Order of two Bloch levels at X in a face-centred cubic lattice with space group F4̄3m

A particle in the infinite continuum has H = −∇² + V, with

V = 5 C₁ − 1.5 C₂ + 2.5 C₃
C₁ = sin x sin y sin z
C₂ = cos 2x + cos 2y + cos 2z
C₃ = cos 3x cos y cos z + cyclic

Lengths are in units of a/2π and energies of (2πħ/a)²/2m, for a cube of side a. Reciprocal vectors G = (h, j, l) have integer entries that are all even or all odd, and |G|² = h² + j² + l².

At Bloch vector k = (1, 0, 0), sector A is even under (x, y, z) → (x, −z, −y), and odd under (−x, −y, z). Sector B is even under (−x, y, −z) and (x, z, y). Bound their lowest levels, E_A and E_B, and Δ = E_B − E_A. “+ cyclic” adds the two images, under x → y → z → x, of all the terms before it in its sum.

Bounds are rounded outwards (lower ones down, upper ones up). Percentages, and bounds on Δ for this V, come from the printed numbers.

Term by term V ≥ −(5×1 + 1.5×3 + 2.5×3) = −17, and subdividing the cell proves V ≥ v = −12.1.

Sector A has symmetrized waves of kinetic energy 1, 2, 5, …, of which 13 are needed.

function | kinetic energy t | mean square
f₁ = sin x | 1 | 1/2
f₂ = sin y sin z | 2 | 1/4
f₃ = sin x cos 2y + sin x cos 2z | 5 | 1/2
f₄ = cos 2x sin y sin z | 6 | 1/8
f₅ = sin 2x cos y cos z | 6 | 1/8
f₆ = sin 3x | 9 | 1/2
f₇ = cos x sin 2y sin 2z | 9 | 1/8
f₈ = sin x cos 2y cos 2z | 9 | 1/8
f₉ = sin 3y sin z + sin y sin 3z | 10 | 1/2
f₁₀ = sin 2x cos 3y cos z + sin 2x cos y cos 3z | 14 | 1/4
f₁₁ = cos 3x sin 2y sin 2z | 17 | 1/8
f₁₂ = sin 4x cos y cos z | 18 | 1/8
f₁₃ = cos x sin 4y sin 2z + cos x sin 2y sin 4z | 21 | 1/4

C₁f₁ = (1/2) f₂ − (1/2) f₄
C₂f₁ = −(1/2) f₁ + f₃ + (1/2) f₆
C₃f₁ = −(1/2) f₅ + (1/2) f₁₀ + (1/2) f₁₂
Vf₁ = 0.75 f₁ + 2.5 f₂ − 1.5 f₃ − 2.5 f₄ − 1.25 f₅ − 0.75 f₆ + 1.25 f₁₀ + 1.25 f₁₂
C₁f₂ = (1/4) f₁ − (1/4) f₃ + (1/4) f₈
C₂f₂ = −f₂ + f₄ + (1/2) f₉
C₃f₂ = −(1/2) f₇ + (1/4) f₁₁ + (1/4) f₁₃
Vf₂ = 1.25 f₁ + 1.5 f₂ − 1.25 f₃ − 1.5 f₄ − 1.25 f₇ + 1.25 f₈ − 0.75 f₉ + 0.625 f₁₁ + 0.625 f₁₃

So f₁ has energy θ = 1 + 0.75 = 1.75, and squared couplings (after normalization) w₂ = 2.5²/2 = 3.125, w₃ = 1.5² = 2.25, w₄ = 2.5²/4 = 1.5625, w₅ = 1.25²/4 = 0.390625, w₆ = 0.75² = 0.5625, w₁₀ = 1.25²/2 = 0.78125 and w₁₂ = 1.25²/4 = 0.390625. Orthogonal to f₁ and f₂, H ≥ t + v ≥ 5 − 12.1 = −7.1. So E = −7.65 is a lower bound if the Schur complement of H − E on f₁ and f₂ is nonnegative. Each other function lowers that by at most the product of its couplings over t + v − E, which leaves 1/2 × [[a, b], [b, c]], with
a = 9.4 − 2.25/0.55 − 1.953125/1.55 − 0.5625/4.55 − 0.78125/9.55 − 0.390625/13.55 ≥ 3.814
c = 5.575 − 1.5625/0.55 − 0.5625/1.55 − 0.78125/4.55 − 0.5625/5.55 − (25/256)/12.55 − 0.1953125/16.55 ≥ 2.078
|b| = |1.25 − 1.875/0.55 − 0.9375/1.55| ≤ 2.764
As a > 0 and ac ≥ b², E_A ≥ −7.65. From above, f₁ + u f₂ has energy (1.75 + 2.5 u + 1.75 u²)/(1 + 0.5 u²), and u = −0.88 gives E_A ≤ 0.66.

Sector B starts at t = 1, 2, 5, …, of which 18 are needed.

function | t | mean square
g₁ = cos x | 1 | 1/2
g₂ = cos y cos z | 2 | 1/4
g₃ = cos x cos 2y + cos x cos 2z | 5 | 1/2
g₄ = cos 2x cos y cos z | 6 | 1/8
g₅ = sin 2x sin y sin z | 6 | 1/8
g₆ = cos 3x | 9 | 1/2
g₇ = cos x cos 2y cos 2z | 9 | 1/8
g₈ = cos 3y cos z + cos y cos 3z | 10 | 1/2
g₉ = cos 3x cos 2y + cos 3x cos 2z | 13 | 1/2
g₁₀ = cos 2x cos 3y cos z + cos 2x cos y cos 3z | 14 | 1/4
g₁₁ = sin 2x sin 3y sin z + sin 2x sin y sin 3z | 14 | 1/4
g₁₂ = cos x cos 4y + cos x cos 4z | 17 | 1/2
g₁₃ = cos 4x cos y cos z | 18 | 1/8
g₁₄ = cos 3y cos 3z | 18 | 1/4
g₁₅ = cos 2x cos 3y cos 3z | 22 | 1/8
g₁₆ = cos 4x cos 3y cos z + cos 4x cos y cos 3z | 26 | 1/4
g₁₇ = cos 5y cos z + cos y cos 5z | 26 | 1/2
g₁₈ = cos 2x cos 5y cos z + cos 2x cos y cos 5z | 30 | 1/4

C₁g₁ = (1/2) g₅
C₂g₁ = (1/2) g₁ + g₃ + (1/2) g₆
C₃g₁ = (1/2) g₄ + (1/2) g₈ + (1/2) g₁₀ + (1/2) g₁₃
Vg₁ = −0.75 g₁ − 1.5 g₃ + 1.25 g₄ + 2.5 g₅ − 0.75 g₆ + 1.25 g₈ + 1.25 g₁₀ + 1.25 g₁₃
C₁g₃ = −(1/2) g₅ + (1/4) g₁₁
C₂g₃ = g₁ + (1/2) g₃ + 2 g₇ + (1/2) g₉ + (1/2) g₁₂
C₃g₃ = (1/2) g₂ + g₄ + (1/4) g₈ + (1/2) g₁₀ + (1/2) g₁₃ + (1/2) g₁₄ + (1/2) g₁₅ + (1/4) g₁₆ + (1/4) g₁₇ + (1/4) g₁₈
Vg₃ = −1.5 g₁ + 1.25 g₂ − 0.75 g₃ + 2.5 g₄ − 2.5 g₅ − 3 g₇ + 0.625 g₈ − 0.75 g₉ + 1.25 g₁₀ + 1.25 g₁₁ − 0.75 g₁₂ + 1.25 g₁₃ + 1.25 g₁₄ + 1.25 g₁₅ + 0.625 g₁₆ + 0.625 g₁₇ + 0.625 g₁₈

Here θ = 1 − 0.75 = 0.25, and w₃ = 1.5² = 2.25, w₄ = 1.25²/4 = 0.390625, w₅ = 2.5²/4 = 1.5625, w₆ = 0.75² = 0.5625, w₈ = 1.25² = 1.5625, w₁₀ = 1.25²/2 = 0.78125 and w₁₃ = 1.25²/4 = 0.390625. Keeping g₁ and g₃, with E = −10.17 below 2 − 12.1:
a = 10.42 − 1.953125/4.07 − 0.5625/7.07 − 1.5625/8.07 − 0.78125/12.07 − 0.390625/16.07 ≥ 9.577
c = 14.42 − 0.78125/0.07 − 3.125/4.07 − 2.25/7.07 − 0.390625/8.07 − 0.5625/11.07 − 1.5625/12.07 − 0.5625/15.07 − 1.171875/16.07 − 0.390625/20.07 − 0.5859375/24.07 − 0.1953125/28.07 ≥ 1.783
|b| = |−1.5 + 0.78125/4.07 − 0.78125/8.07 − 0.78125/12.07 − 0.390625/16.07| ≤ 1.494
As a > 0 and ac ≥ b², E_B ≥ −10.17. From above, g₁ + u g₃ has energy (0.25 − 3 u + 4.25 u²)/(1 + u²), and u = 0.33 gives E_B ≤ −0.24.

So far −10.83 ≤ Δ ≤ 7.41, which leaves the order open. Now let P project on a sector's n functions of least kinetic energy, listed above or not. Ritz's upper bound ignores the rest. Schur's lower bound keeps the couplings to them, but lowers V to −12.1 among them. Aronszajn's lowers W = V + 12.1 ≥ 0 to WP(PWP)⁻¹PW, and also bounds the second level, which Temple's inequality needs.

sector | n | Ritz (upper) | Schur | Aronszajn | Temple | (upper − best lower)/splitting | time
A | 1 | 1.75 | −10.39 | −10.13 | no bound | 536% | 4 ms
A | 3 | 0.63 | −6.47 | −6.19 | no bound | 308% | 4 ms
A | 8 | 0.42 | −2.60 | −2.29 | no bound | 122% | 5 ms
A | 18 | 0.306 | 0.292 | 0.292 | 0.235 | 0.63% | 6 ms
A | 40 | 0.29979 | 0.29898 | 0.29901 | 0.28974 | 0.035% | 9 ms
A | 88 | 0.2991917 | 0.2991894 | 0.2991895 | 0.2991333 | 9.9×10⁻⁵% | 20 ms
B | 1 | 0.25 | −10.11 | −10.11 | no bound | 467% | 2 ms
B | 3 | −0.35 | −6.71 | −6.29 | no bound | 268% | 2 ms
B | 8 | −1.06 | −3.85 | −3.38 | −122.79 | 105% | 2 ms
B | 18 | −1.79 | −2.01 | −1.98 | −3.31 | 8.6% | 3 ms
B | 40 | −1.9116 | −1.9202 | −1.9196 | −2.0475 | 0.36% | 5 ms
B | 88 | −1.918165 | −1.918234 | −1.918231 | −1.920265 | 0.0030% | 13 ms
B | 196 | −1.91822410 | −1.91822415 | −1.91822415 | −1.91822616 | 2.3×10⁻⁶% | 54 ms

Hence −2.21741585 ≤ Δ ≤ −2.21741360, and B is lower. Among all the levels at this k (uncertified), E_A is band 3 and E_B is band 1.

First-order perturbation theory gives Δ = −1.5. Second order gives 1.75 − 3.125/1 − 2.25/4 − 1.953125/5 − 0.5625/8 − 0.78125/13 − 0.390625/17 ≈ −2.482 for A, which is provably too low, by about 125% of |Δ|. For B it gives 0.25 − 2.25/4 − 1.953125/5 − 0.5625/8 − 1.5625/9 − 0.78125/13 − 0.390625/17 ≈ −1.030, which is provably too high, by about 40% of |Δ|.

By Hellmann–Feynman, ⟨C⟩ is a level's slope in that term's amplitude. The means in the converged states are uncertified, and the last column is proved.

term | mean in f₁ | in state A | in g₁ | in state B | Δ without the term
C₁ | 0 | −0.28 | 0 | −0.01 | [−2.87, −2.86]
C₂ | −1/2 | −0.30 | 1/2 | 1.97 | [1.28, 1.29]
C₃ | 0 | −0.14 | 0 | −1.03 | [−0.900, −0.899]

Removing C₂ reverses the order.